Weighted cluster bounds for the t–J model on a two-dimensional net with triangles, 8-rings and three sites per cell at n = 2/3

Spin-½ electrons move on an infinite two-dimensional lattice with sites A, B and C in each cell, and the operators c are projected so that no site is doubly occupied. Each cell's bonds, with the far end's cell offset in brackets, are of three types:
  α: A–B, B–A(1,1)
  β: B–C, C–B(0,1)
  γ: A–A(1,1)
Coordination numbers are 4 for A and B, and 2 for C.

  H = Σ_bonds [−t T_ij + J(S_i·S_j − (1/4) n_i n_j)],

with T_ij = Σ_σ (c†_iσ c_jσ + h.c.), n_i = n_i↑ + n_i↓ and S_i the spin at i. Here t = −1 and J = 1. There are n = 2/3 electrons per site, or 2 per cell, and e is the ground-state energy per site. How well do clusters of 2 to 10 sites bound e from below?

Bounds are rounded outwards (lower ones down, upper ones up), and a tiny safety margin can shift even round values. Unless stated otherwise, gaps and percentages come from the printed numbers.

Single bonds. First write H as a sum of two-site operators h.
  α, 2 per cell (1 = A, 2 = B): h = T_12 + S_1·S_2 − 0.25 n_1 n_2. With N = 0 to 2 electrons the lowest levels are 0, −1 and −1.
  β, 2 per cell (1 = B, 2 = C): the same h as α.
  γ, 1 per cell (1 = A, 2 = A): the same h as α.
The minima add, so e ≥ [2 × (−1) + 2 × (−1) − 1]/3 ≥ −1.6667.

Upper bounds come from trial states. Uncorrelated sites, filled at random, have energy −5/27. A Fermi sea with one fixed spin direction on each site in a tripled cell (a net spin of 0.22 per site, densities that differ by up to 0.47 on equivalent sites) gives e ≤ −0.7658. Separate strips holding 14/15 of the bonds, in matrix-product states of bond dimension 120, give e ≤ −0.9475. A gap is the distance from a lower bound to −0.9475, relative to the energy −5/27 + 0.9475 ≈ 0.7623 gained over the uncorrelated sites.

Anderson's clusters. Averaging a ground state over the lattice's symmetries keeps its energy and gives equivalent terms equal means. So if a cluster operator h has the same total coefficient, for each type of term, as one cell of H − μ Σ n_i, then 3e − 2μ = ⟨h⟩, which is at least the lowest level λ of h over all sectors of particle number and Sᶻ. Each bound has its own best μ, and a cluster's means refer to a mixture of the lowest states of h with the right density. Several clusters (I, II, …) may share h, and then their λ add. In equal sharing, each of them counts once for every symmetric copy that it has per cell. The table gives the lower bound on e when each total is shared equally, and when the shares are optimized. Sites are named by position, so B10 is site B of cell (1,0).
row | sites | shape | bonds | largest sector | equal weights | optimized | gap | seconds
(a) | A00 B00 A11; A00 B00 C00 | triangle; path | 2α 1γ; 1α 1β | 6 | −1.5547 | −1.3334 | 51% | <0.1
(b) | A00 B00 A11; B00 C00 B01 | triangle; path | 2α 1γ; 2β | 6 | −1.3334 | −1.3334 | 51% | <0.1
(c) | A00 B00 C00 A11 | triangle, one dangling site | 2α 1β 1γ | 12 | −1.2591 | −1.2591 | 41% | <0.1
(d) | C00 A01 B01 C01 A12 | triangle, two dangling sites | 2α 2β 1γ | 30 | −1.1941 | −1.1941 | 32% | <0.1
(e) | A00 B00 C00 A11 B11 A22 | two triangles, one dangling site | 4α 1β 2γ | 90 | −1.2789 | −1.2129 | 35% | 0.3
(f) | B00 C00 A01 B01 C01 A12 | triangle, three dangling sites | 2α 3β 1γ | 90 | −1.1743 | −1.1456 | 26% | 0.2
(g) | A00 B00 C00 A11 B11 C11 A22 | two triangles, two dangling sites | 4α 2β 2γ | 210 | −1.2276 | −1.2096 | 34% | 0.3
(h) | A00 B00 C10 A11 B11 C11 A22 | two triangles, two dangling sites | 4α 2β 2γ | 210 | −1.2191 | −1.1806 | 31% | 0.4
(i) | A00 B00 C10 A11 B11 A22 B22 A33 | three triangles, one dangling site | 6α 1β 3γ | 560 | −1.2565 | −1.2059 | 34% | 1
(j) | A00 B00 B10 C10 A11 B11 C11 A22 | two triangles, three dangling sites | 4α 3β 2γ | 560 | −1.1616 | −1.1180 | 22% | 1
(k) | A00 B00 C10 A11 B11 C11 A22 B22 A33 | three triangles, two dangling sites | 6α 2β 3γ | 1680 | −1.2383 | −1.1595 | 28% | 1
(l) | A00 B00 C10 A11 B11 A22 B22 A33 B33 A44 | four triangles, one dangling site | 8α 1β 4γ | 4200 | −1.2586 | −1.2055 | 34% | 39
(m) | A00 B00 B10 C10 A11 B11 C11 A22 B22 A33 | three triangles, three dangling sites | 6α 3β 3γ | 4200 | −1.1686 | −1.1014 | 20% | 8
With equal weights (e), (g), (h), (i), (k), (l) and (m) each lose to some smaller cluster. Optimized, (f) with 6 sites beats every equal-weight row. At equal size, optimized (f) beats (e), (j) beats (i) and (m) beats (l) despite having fewer bonds.

Number the sites as listed, from 1. Row (a) has bonds α 12 23, γ 13 in I and α 12, β 23 in II. Its optimized weights, at μ = 0, round to
  h on I = 2(T_12 + T_23)/2 + T_13 + 2(S_1·S_2 + S_2·S_3)/2 + S_1·S_3 − 0.5(n_1 n_2 + n_2 n_3)/2 − 0.25 n_1 n_3.
  h on II = 2 T_23 + 2 S_2·S_3 − 0.5 n_2 n_3.
With 0, 1, 2, … electrons the lowest levels are about 0.00, −1.00, −2.000, −1.50 on I; 0.00, −2.000, −2.000, −2.000 on II. The proved minima give e ≥ [−2.0001 − 2.0001]/3 = −1.3334.

Row (f) has bonds α 34 46, β 12 24 45, γ 36. In its certificate, at μ = −0.03, h is the sum over rows of the coefficient times the average of the operators.
operators | equal share | mean at equal shares (uncertified) | optimized coefficient, rounded
T_ij on β bonds, total 2:
  T_12 | 1/3 | −0.82 | 0.3
  T_24 | 1/3 | −0.37 | 0.95
  T_45 | 1/3 | −0.31 | 0.75
S_i·S_j on β bonds, total 2:
  S_1·S_2 | 1/3 | −0.08 | 0.65
  S_2·S_4 | 1/3 | −0.15 | 0.84
  S_4·S_5 | 1/3 | −0.41 | 0.51
n_i n_j on β bonds, total −0.5:
  n_1 n_2 | 1/3 | 0.16 | −0.26
  n_2 n_4 | 1/3 | 0.43 | 0.04
  n_4 n_5 | 1/3 | 0.64 | −0.28
n_i on B, total 0.03:
  n_1 | 1/2 | 0.57 | 0.28
  n_4 | 1/2 | 0.77 | −0.25
n_i on C, total 0.03:
  n_2 | 1/2 | 0.59 | 0.04
  n_5 | 1/2 | 0.85 | −0.01
The terms that leave no choice add 2(T_34 + T_46)/2 + T_36 + 2(S_3·S_4 + S_4·S_6)/2 − 0.5(n_3 n_4 + n_4 n_6)/2 + S_3·S_6 − 0.25 n_3 n_6 + 0.03(n_3 + n_6)/2.
The levels are about 0.00, −1.79, −2.97, −3.381, −3.377, −3.377, −2.93. The proved minimum gives e ≥ [−3.3814 − 0.03 × 2]/3 ≥ −1.1472. A separate certificate, not shown, has less rounded coefficients, and its own minimum over all particle numbers gives −1.1456. Equal weights let ⟨T_45⟩ exceed ⟨T_12⟩ by 0.51, and the optimum brings both to about −0.49.

Reweighting (f) gains 0.0287, or 13% of its gap at equal weights. By the unrounded bounds of separate runs, reweighting only T_ij gives 71% of that gain, only n_i n_j gives 46%, only S_i·S_j gives 42% and only n_i gives 34%. Reweighting all but T_ij gives 93%, all but n_i n_j gives over 99%, all but S_i·S_j gives 92% and all but n_i gives 98%.

The gap 0.1981 of (f) splits among the terms of H by the difference of their uncertified means:
term | coefficient per site | mean in the bound | in the best trial state | part of the gap
T_ij on α bonds | 2/3 | −0.3437 | −0.3341 | 0.0064
T_ij on β bonds | 2/3 | −0.4902 | −0.4294 | 0.0405
T_ij on γ bonds | 1/3 | −0.7780 | −0.2837 | 0.1648
S_i·S_j on α bonds | 2/3 | −0.0654 | −0.0781 | −0.0085
n_i n_j on α bonds | −1/6 | 0.3941 | 0.4374 | −0.0072
S_i·S_j on β bonds | 2/3 | −0.2184 | −0.1532 | 0.0435
n_i n_j on β bonds | −1/6 | 0.4335 | 0.3786 | 0.0092
S_i·S_j on γ bonds | 1/3 | 0.0451 | −0.0485 | −0.0312
n_i n_j on γ bonds | −1/12 | 0.2189 | 0.4517 | −0.0194

Result: −1.1014 ≤ e ≤ −0.9475, a gap of 20%. The lower bound comes from row (m), by a separate certificate that is not shown. The best mean-field energy found, −0.7658, is too high by 0.1817 to 0.3356.